Power iteration with two-sided bounds for the transverse-field Ising model on two triangles that share a side

The bonds ⟨ij⟩ are 1–2, 1–3, 2–3, 2–4, 3–4. With Pauli matrices, H = Σ J ZᵢZⱼ − Σ h Xᵢ. Enclose the lowest eigenvalue E₀ for
  (a) J = 1; h = 2
  (b) J = 1; h = 1 on sites 1, 4 and 2 elsewhere
  (c) J = 2 on 2–3 and 1 elsewhere; h = 2 on sites 1, 4 and 1 elsewhere
  (d) J = 2 on 2–3 and −1 elsewhere; h = 2

Bounds are rounded outwards (lower ones down, upper ones up). Percentages come from the rounded numbers as printed.

(a) No off-diagonal element is positive, so by Perron–Frobenius some ground state is nonnegative and has every symmetry. Up to the site permutations (1 4) and (2 3), and flipping all spins, the amplitudes (with their weights) are ψ₁ on ↑↑↑↑ (2), ψ₂ on ↓↑↑↑ (4), ψ₃ on ↑↓↑↑ (4), ψ₄ on ↓↓↑↑ (4), ψ₅ on ↓↑↑↓ (2). The weight w counts the configurations that share an amplitude. H is symmetric for the squared norm Σ wψ², and ⟨H⟩ = Σ wψ(Hψ)/Σ wψ². On the amplitudes, H acts as
  (Hψ)₁ = 5ψ₁ − 4ψ₂ − 4ψ₃
  (Hψ)₂ = −2ψ₁ + ψ₂ − 4ψ₄ − 2ψ₅
  (Hψ)₃ = −2ψ₁ − ψ₃ − 4ψ₄ − 2ψ₅
  (Hψ)₄ = −4ψ₂ − 4ψ₃ − ψ₄
  (Hψ)₅ = −4ψ₂ − 4ψ₃ − 3ψ₅

For any positive ψ, E₀ lies between the least and the greatest ratio Hψ/ψ (Collatz–Wielandt), taken entry by entry. A well-chosen constant minus H amplifies the ground state. Apply 4 − H repeatedly, removing common factors. Each row gives valid bounds, rounded outwards, with the first entry that sets each, and the best are kept:
ψ | Hψ | least ratio | greatest ratio
(1, 1, 1, 1, 1) | (−3, −7, −9, −9, −11) | −11.0000 (ψ₅) | −3.0000 (ψ₁)
(7, 11, 13, 13, 15) | (−61, −85, −109, −109, −141) | −9.4000 (ψ₅) | −7.7272 (ψ₂)
(89, 129, 161, 161, 201) | (−715, −1095, −1385, −1321, −1763) | −8.7712 (ψ₅) | −8.0337 (ψ₁)
The last ψ has ⟨H⟩ = −3143680/370576 ≤ −8.4832.

Hence −8.7712 ≤ E₀ ≤ −8.4832, a gap of 5.3% of the trial energy's depth below the best unsymmetrized configuration (at −3). Numerically (uncertified) E₀ ≈ −8.4903, so the lower bound has 98% of the slack.

(b) Now
  (Hψ)₁ = 5ψ₁ − 2ψ₂ − 4ψ₃
  (Hψ)₂ = −ψ₁ + ψ₂ − 4ψ₄ − ψ₅
  (Hψ)₃ = −2ψ₁ − ψ₃ − 2ψ₄ − 2ψ₅
  (Hψ)₄ = −4ψ₂ − 2ψ₃ − ψ₄
  (Hψ)₅ = −2ψ₂ − 4ψ₃ − 3ψ₅

Apply 4 − H repeatedly:
ψ | Hψ | least ratio | greatest ratio
(1, 1, 1, 1, 1) | (−1, −5, −7, −7, −9) | −9.0000 (ψ₅) | −1.0000 (ψ₁)
(5, 9, 11, 11, 13) | (−37, −53, −69, −69, −101) | −7.7693 (ψ₅) | −5.8888 (ψ₂)
(57, 89, 113, 113, 153) | (−345, −573, −759, −695, −1089) | −7.1177 (ψ₅) | −6.0526 (ψ₁)
The last ψ has ⟨H⟩ = (−39330 − 203988 − 343068 − 314140 − 333234)/(6498 + 31684 + 51076 + 51076 + 46818) ≤ −6.5922.

Hence −7.1177 ≤ E₀ ≤ −6.5922, a gap of 15% of the trial energy's depth below the best unsymmetrized configuration (at −3). Numerically E₀ ≈ −6.6282, so the lower bound has 93% of the slack.

(c) Now
  (Hψ)₁ = 6ψ₁ − 4ψ₂ − 2ψ₃
  (Hψ)₂ = −2ψ₁ + 2ψ₂ − 2ψ₄ − 2ψ₅
  (Hψ)₃ = −ψ₁ − 2ψ₃ − 4ψ₄ − ψ₅
  (Hψ)₄ = −2ψ₂ − 4ψ₃ − 2ψ₄
  (Hψ)₅ = −4ψ₂ − 2ψ₃ − 2ψ₅

Apply 5 − H repeatedly:
ψ | Hψ | least ratio | greatest ratio
(1, 1, 1, 1, 1) | (0, −4, −8, −8, −8) | −8.0000 (ψ₃) | 0.0000 (ψ₁)
(5, 9, 13, 13, 13) | (−32, −44, −96, −96, −88) | −7.3847 (ψ₃) | −4.8888 (ψ₂)
(57, 89, 161, 161, 153) | (−336, −564, −1176, −1144, −984) | −7.3044 (ψ₃) | −5.8947 (ψ₁)
The last ψ has ⟨H⟩ = (−38304 − 200784 − 757344 − 736736 − 301104)/(6498 + 31684 + 103684 + 103684 + 46818) ≤ −6.9579.

Hence −7.3044 ≤ E₀ ≤ −6.9579, a gap of 7.0% of the trial energy's depth below the best unsymmetrized configuration (at −2). Numerically E₀ ≈ −6.9916, so the lower bound has 90% of the slack.

(d) Now
  (Hψ)₁ = −2ψ₁ − 4ψ₂ − 4ψ₃
  (Hψ)₂ = −2ψ₁ + 2ψ₂ − 4ψ₄ − 2ψ₅
  (Hψ)₃ = −2ψ₁ − 2ψ₃ − 4ψ₄ − 2ψ₅
  (Hψ)₄ = −4ψ₂ − 4ψ₃ − 2ψ₄
  (Hψ)₅ = −4ψ₂ − 4ψ₃ + 6ψ₅

Apply 6 − H repeatedly:
ψ | Hψ | least ratio | greatest ratio
(1, 1, 1, 1, 1) | (−10, −6, −10, −10, −2) | −10.0000 (ψ₁) | −2.0000 (ψ₅)
(4, 3, 4, 4, 2) | (−36, −22, −36, −36, −16) | −9.0000 (ψ₁) | −7.3333 (ψ₂)
(15, 10, 15, 15, 7) | (−130, −84, −134, −130, −58) | −8.9334 (ψ₃) | −8.2857 (ψ₅)
(55, 36, 56, 55, 25) | (−478, −308, −492, −478, −218) | −8.7858 (ψ₃) | −8.5555 (ψ₂)
(202, 131, 207, 202, 92) | (−1756, −1134, −1810, −1756, −800) | −8.7440 (ψ₃) | −8.6564 (ψ₂)
The last ψ has ⟨H⟩ = −4368368/501792 ≤ −8.7055.

Hence −8.7440 ≤ E₀ ≤ −8.7055, a gap of 0.57% of the trial energy's depth below the best unsymmetrized configuration (at −2). Numerically E₀ ≈ −8.7056, so the lower bound has over 99% of the slack.